¹²⁸Sn in the d5/2–g7/2–s1/2–d3/2–h11/2 shell model with a contact force, spin 2

¹²⁸Sn is modelled as 28 neutrons outside an inert ¹⁰⁰Sn core, in the finite basis of the orbits 1d5/2, 0g7/2, 2s1/2, 1d3/2 and 0h11/2 at ε = 0, 0.2, 2.4, 2.6 and 3 MeV. They interact only through the contact force −C b³ δ(r₁ − r₂), for oscillator orbitals of length b, with C = 50 MeV. Bound E, the lowest of the 262 levels with spin I = 2 and either parity.

After allowing for any numerical error, bounds are rounded outwards (lower ones down, upper ones up). Gaps come from the printed numbers.

Some diagonal elements of the interaction V, in MeV:
s1/2–s1/2, J = 0: −1.60
s1/2–d3/2, J = 1, 2: 0, −0.30
s1/2–h11/2, J = 5, 6: −0.24, 0
d3/2–d3/2, J = 0, 2: −1.17, −0.23
d3/2–h11/2, J = 4…7: 0, −0.10, 0, −0.32
h11/2–h11/2, J = 0, 2, 4, 6, 8, 10: −2.37, −0.58, −0.31, −0.19, −0.13, −0.07
Between J = 0 pairs in d5/2, g7/2, s1/2, d3/2, h11/2, V ≈ [−1.75, −0.91, −0.65, −1.43, −1.05; −0.91, −1.91, −0.46, −0.74, −2.02; −0.65, −0.46, −1.60, −0.53, −0.53; −1.43, −0.74, −0.53, −1.17, −0.86; −1.05, −2.02, −0.53, −0.86, −2.37].

Average over all determinants of (d5/2)⁶ (g7/2)⁸ (s1/2)² (d3/2)⁴ (h11/2)⁸. Pair counts times means of the unrounded V are 15·(−0.3497) for d5/2–d5/2, 48·(−0.1309) for d5/2–g7/2, 12·(−0.1875) for d5/2–s1/2, 24·(−0.2914) for d5/2–d3/2, 48·(−0.1238) for d5/2–h11/2, 28·(−0.2734) for g7/2–g7/2, 16·(−0.1150) for g7/2–s1/2, 32·(−0.1309) for g7/2–d3/2, 64·(−0.2066) for g7/2–h11/2, 1·(−1.5999) for s1/2–s1/2, 8·(−0.1875) for s1/2–d3/2, 16·(−0.1081) for s1/2–h11/2, 6·(−0.3885) for d3/2–d3/2, 32·(−0.1238) for d3/2–h11/2 and 28·(−0.2152) for h11/2–h11/2. With Σε = 40.8, this centroid, taken without regard to spin, is −29.97.

H is the sum over 378 pairs of V + (ε₁ + ε₂)/27, whose lowest eigenvalues are at least −5.604 (J = 0⁺), −1.870 (J = 2⁺), −1.690 (J = 0⁺) and −1.034 (J = 4⁺). So E ≥ 378·(−5.604) ≥ −2118.32.

Minimizing ⟨H⟩ over two-body density matrices that obey necessary conditions gives a lower bound. Coupled to good angular momentum, the matrix has 160 entries, with ⟨I²⟩ = 6 (which fixes the spin only on average). D, Q and G require ⟨O†O⟩ ≥ 0 for O = aa, a†a† and a†a, and T1 and T2 require ⟨O†O + OO†⟩ ≥ 0 for a†a†a† and a†a†a, in blocks labelled by the rank and parity of O. Where a row's optimum clearly violates a block not yet imposed, one is named.
conditions | blocks, largest size | E ≥ | gap | violated eigenvalue | time
D | 17, 9 | −1364.81 | 43380% | G(1⁺): −45 | 40 ms
DQ | 34, 9 | −49.14 | 524% | G(1⁺): −0.48 | 70 ms
DG | 37, 14 | −36.55 | 114% | Q(0⁺): −0.60 | 0.1 s
DQG | 54, 14 | −36.06 | 98% | T2(7/2⁻): −0.0067 | 0.2 s
+T1 | 81, 37 | −36.06 | 98% | T2(7/2⁻): −0.0067 | 1 s
+T2 | 112, 118 | −35.98 | 96% | – | 20 s
From above, diagonalization in the better parity sector (1,364 states, 0.9 s) gives −33.04. So −35.98 ≤ E ≤ −33.04 MeV, with the lower bound from the +T2 row, whose own certificate isn't printed. Gaps to that upper bound are shares of 3.07 MeV, the trial state's gain below the centroid.

In the trial state, the DQG certificate's squares make up its gap of 3.02 MeV (G 99%, Q 1%). Of its 20 G blocks, these matter most. Listed, from unrounded values, are the lowest eigenvalue at the DQ optimum, the MeV lost if the block is dropped, its squares' value in the trial state, and the main transitions in its leading square.
block | eigenvalue | loss | value | transitions
(1⁺) | −0.48 | 1.3 | 0.09 | 32% d5/2→d5/2, 25% g7/2→g7/2, 13% d3/2→d3/2
(3⁺) | −0.38 | 0.092 | 0.25 | 40% g7/2→g7/2, 15% d5/2→d5/2, 13% d3/2→g7/2
(2⁻) | −0.09 | 0.041 | 0.11 | 87% h11/2→g7/2, 13% g7/2→h11/2
(7⁺) | −0.12 | 0.027 | 0.87 | 100% h11/2→h11/2
(4⁻) | −0.17 | 0.026 | 0.25 | 36% h11/2→d3/2, 35% h11/2→g7/2, 16% d3/2→h11/2
(5⁺) | −0.20 | 0.023 | 0.75 | 77% h11/2→h11/2, 17% g7/2→g7/2, 5% d5/2→d5/2
(3⁻) | −0.11 | 0.012 | 0.10 | 63% h11/2→d5/2, 26% h11/2→g7/2, 7% d5/2→h11/2
(6⁻) | −0.19 | 0.010 | 0.25 | 41% h11/2→g7/2, 20% h11/2→d5/2, 12% h11/2→s1/2

The orbits' occupations (uncertified), and the number of pairs in the fullest J = 0 state:
optimum | d5/2 | g7/2 | s1/2 | d3/2 | h11/2 | pairs
DQ | 5.50 | 7.51 | 1.52 | 3.25 | 10.22 | 5.22
DQG | 5.83 | 7.70 | 1.78 | 3.55 | 9.14 | 2.43
+T1 | 5.83 | 7.70 | 1.78 | 3.55 | 9.14 | 2.43
+T2 | 5.83 | 7.71 | 1.78 | 3.54 | 9.15 | 2.41
diagonalization | 5.90 | 7.83 | 1.83 | 3.66 | 8.78 | 1.45

With ⟨H⟩ ≤ −33.03 (just above the upper bound) added, the last rung proves that the lowest state has, on average, 4.62 to 6.00 nucleons in d5/2, 6.36 to 8.00 in g7/2, 0.05 to 2.00 in s1/2, 1.43 to 4.00 in d3/2 and 7.99 to 11.44 in h11/2.